Extinction rate of a population with double branching, drift and erosion

Each site of an infinite chain is empty (0) or holds a particle (1). Strings of adjacent sites change as follows:
1 → 0 at rate 1
010 → 111 at rate 1.5
01 → 10 at rate 1
10 → 00 and 01 → 00 at rate 0.5 each
Bound the gap α above the empty state: the supremum of the rates at which the mean particle number decays exponentially from every finite start.

Bounds are rounded outwards (lower ones down, upper ones up). The percentage width comes from the printed bounds.

Let [w] count the occurrences of a pattern w, with * for any site, and let a prime denote the expected rate of change. Empty sites can be eliminated, as in [10] = [1] − [11]. Then
[1]′ = [1] − 5[11] + 3[111]
[11]′ = 3[1] − 10[11] + 4[1*1] + [111] − 1.5[1*11] − 1.5[11*1] + 3[1111]
[1*1]′ = 1.5[1] − 2[11] − 6[1*1] + 2.5[111] + 4[1**1] − 2[1*11] − 1.5[1**11] + 1.5[1*111] − 1.5[11**1] + 1.5[111*1]
[111]′ = 1.5[1] − 3[11] + 3[1*1] − 6.5[111] + [11*1] + [1111] − 3[11*11] + 3[11111]

Lower bounds. These equations need not close. It is enough to find a combination F, at least a multiple of the particle number, with F′ ≤ −γF in every finite configuration; then α ≥ γ.
- F = [1] has F′ = [1] − 5[11] + 3[111]. On the configurations 1, 11, 101, 111, 1001, 1011, 1101, 1111, −F′/F is −1.00, 1.50, −1.00, 1.33, −1.00, 0.67, 0.67, 1.25. In general −F′ + F = 2[11] + 3[011] ≥ 0, which does not show decay.
- F = 50[1] − 21[11] = 29[1] + 21[01] has F′ = −13[1] − 40[11] − 84[1*1] + 129[111] + 31.5[1*11] + 31.5[11*1] − 63[1111]. On the configurations 1, 11, 101, 111, 1001, 1011, 1101, 1111, −F′/F is 0.26, 0.84, 1.10, 0.69, 0.26, 1.02, 1.02, 0.60. In general −F′ − 0.26F = 0.46[11] + 13.5[011] + 52.5[101] + 31.5[0011] + 31.5[0101] ≥ 0, so α ≥ 0.26.
- F = 30[1] − 17[11] − 4[1*1] + 7[111] = 16[1] + 7[01] + 4[001] + 3[010] has F′ = −16.5[1] + 7[11] − 23[1*1] + 17.5[111] − 16[1**1] + 33.5[1*11] + 32.5[11*1] − 44[1111] + 6[1**11] − 6[1*111] + 6[11**1] − 21[11*11] − 6[111*1] + 21[11111]. On the configurations 1, 11, 101, 111, 1001, 1011, 1101, 1111, −F′/F is 0.55, 0.60, 1.00, 0.69, 0.82, 0.70, 0.71, 0.67. In general −F′ − 0.55F = 0.2[11] + 2.35[101] + 7.5[0101] + 6[0111] + 6.15[1001] + 6.35[1010] + 2.15[00011] + 6[01001] + 9[01010] + 3.85[10010] ≥ 0, so α ≥ 0.55.

Upper bounds. Ending the process once its particles span more than 3 sites only speeds the decay. The shapes 1, 11, 101, 111 then have the generator G = [[−3.5,0,0,1.5], [3,−4,1,0], [4,1,−9,0], [0,3,1,−5]]. The vector f = (28, 40, 20, 39) has −Gf = (39.5, 56, 28, 55) ≤ 1.42f, so α ≤ 1.42. Widths 2, 4, 6, 9, 12 with f optimized give 3.50, 1.04, 0.782, 0.696, 0.6784 (the last in 5 s).

An F with F′ ≥ −γF likewise gives α ≤ γ. Linear programs over the patterns up to each length, verified in integers, give:
length | α ≥ | α ≤ | seconds
1 | fails (≈ −1.0) | 1.50 | 0.2
2 | 0.267 | 1.22 | 0.2
3 | 0.576 | 0.898 | 0.2
4 | 0.650 | 0.778 | 0.2
5 | 0.6697 | 0.725 | 0.4
6 | 0.6733 | 0.702 | 0.7
8 | 0.6740 | 0.6830 | 13

So 0.6740 ≤ α ≤ 0.6784, a width of 0.65% of the upper bound. Of the lengths tried, 2 is the first to prove exponential extinction.